An electron in a nanocrystal of tetrahedral symmetry with 16 facets

In nm, the crystal is cut out by x + y ≤ 5 and x + y − z ≤ 5, with their images under permutations of x, y and z and changes of two signs. Bound the lowest eigenvalue λ of the continuum −∇² with hard walls, and the confinement energy 38.1λ/m meV for an effective mass of m = 0.04 electron masses.

Bounds are rounded outwards (lower ones down, upper ones up). Gaps, percentages and energies in meV come from the printed bounds.

facet | copies | corners | area | distance from (0, 0, 0) | copies×area/distance
x + y = 5 | 12 | (5, 0, 0), (0, 5, 0), (5/2, 5/2, 5/2) | 25√2/4 | 5√2/2 | 30
x + y − z = 5 | 4 | (0, 0, −5), (0, 5, 0), (5, 0, 0) | 25√3/2 | 5√3/3 | 30

The volume is 125 + 250/3 = 625/3, and a ball of that volume has a lower level (Faber–Krahn), so λ ≥ 0.7297. A trial state that is constant on scaled copies of the surface gives λ ≤ π²Σ(area/distance)/(3×volume) ≈ π²×60.000/(3×208.33), at most 0.9475.

The section at height z or −z has the area S = 50 − 10z − z² for 0 ≤ z ≤ 5/2 and 75 − 30z + 3z² for 5/2 ≤ z ≤ 5. By Faber–Krahn in the plane it costs at least V = (2.4048255…)²π/S, so the lowest level of −f″ + Vf is a lower bound. With each slab's least V, integrate −f″ + Vf = 0.661f downwards from f(5) = 0:

down to z | largest S | V ≥ | −f′/f
4.75 | 0.1875 | 96.8 | 9.95
4.5 | 0.7500 | 24.2 | 5.16
4.25 | 1.688 | 10.7 | 3.49
4 | 3.000 | 6.05 | 2.63
3.75 | 4.688 | 3.87 | 2.09
3.5 | 6.750 | 2.69 | 1.72
3.25 | 9.188 | 1.97 | 1.44
3 | 12.00 | 1.51 | 1.22
2.75 | 15.19 | 1.19 | 1.04
2.5 | 18.75 | 0.968 | 0.884
2.25 | 22.44 | 0.809 | 0.755
2 | 26.00 | 0.698 | 0.643
1.75 | 29.44 | 0.617 | 0.544
1.5 | 32.75 | 0.554 | 0.455
1.25 | 35.94 | 0.505 | 0.374
1 | 39.00 | 0.465 | 0.297
0.75 | 41.94 | 0.433 | 0.223
0.5 | 44.75 | 0.405 | 0.150
0.25 | 47.44 | 0.382 | 0.077
0 | 50.00 | 0.363 | 0.0019

With no node and f still growing at the middle, λ ≥ 0.661. Among states even under x ↔ y and x ↔ −y, Liu's Crouzeix–Raviart bound (10176 faces) puts the first two levels above 0.758 and 1.4. Given the second, Lehmann–Goerisch turns each Ritz upper bound into a lower one, here with polynomials on 34 tetrahedra:

degree | functions | lower | upper | gap/upper | time
2 | 46 | 0.782 | 0.837 | 6.6% | 10 ms
3 | 154 | 0.8123 | 0.8147 | 0.29% | 20 ms
4 | 364 | 0.81351 | 0.81396 | 0.055% | 40 ms
6 | 1226 | 0.813764 | 0.813832 | 0.0084% | 0.2 s

With 0.813764 ≤ λ ≤ 0.813832, the energy is 775.110 to 775.175 meV, of which Faber–Krahn proves 90% and the slices 81%. The lowest level that is odd under x ↔ y lies in [1.6051, 1.6072], by the same method, so it is 753.6 to 755.8 meV higher.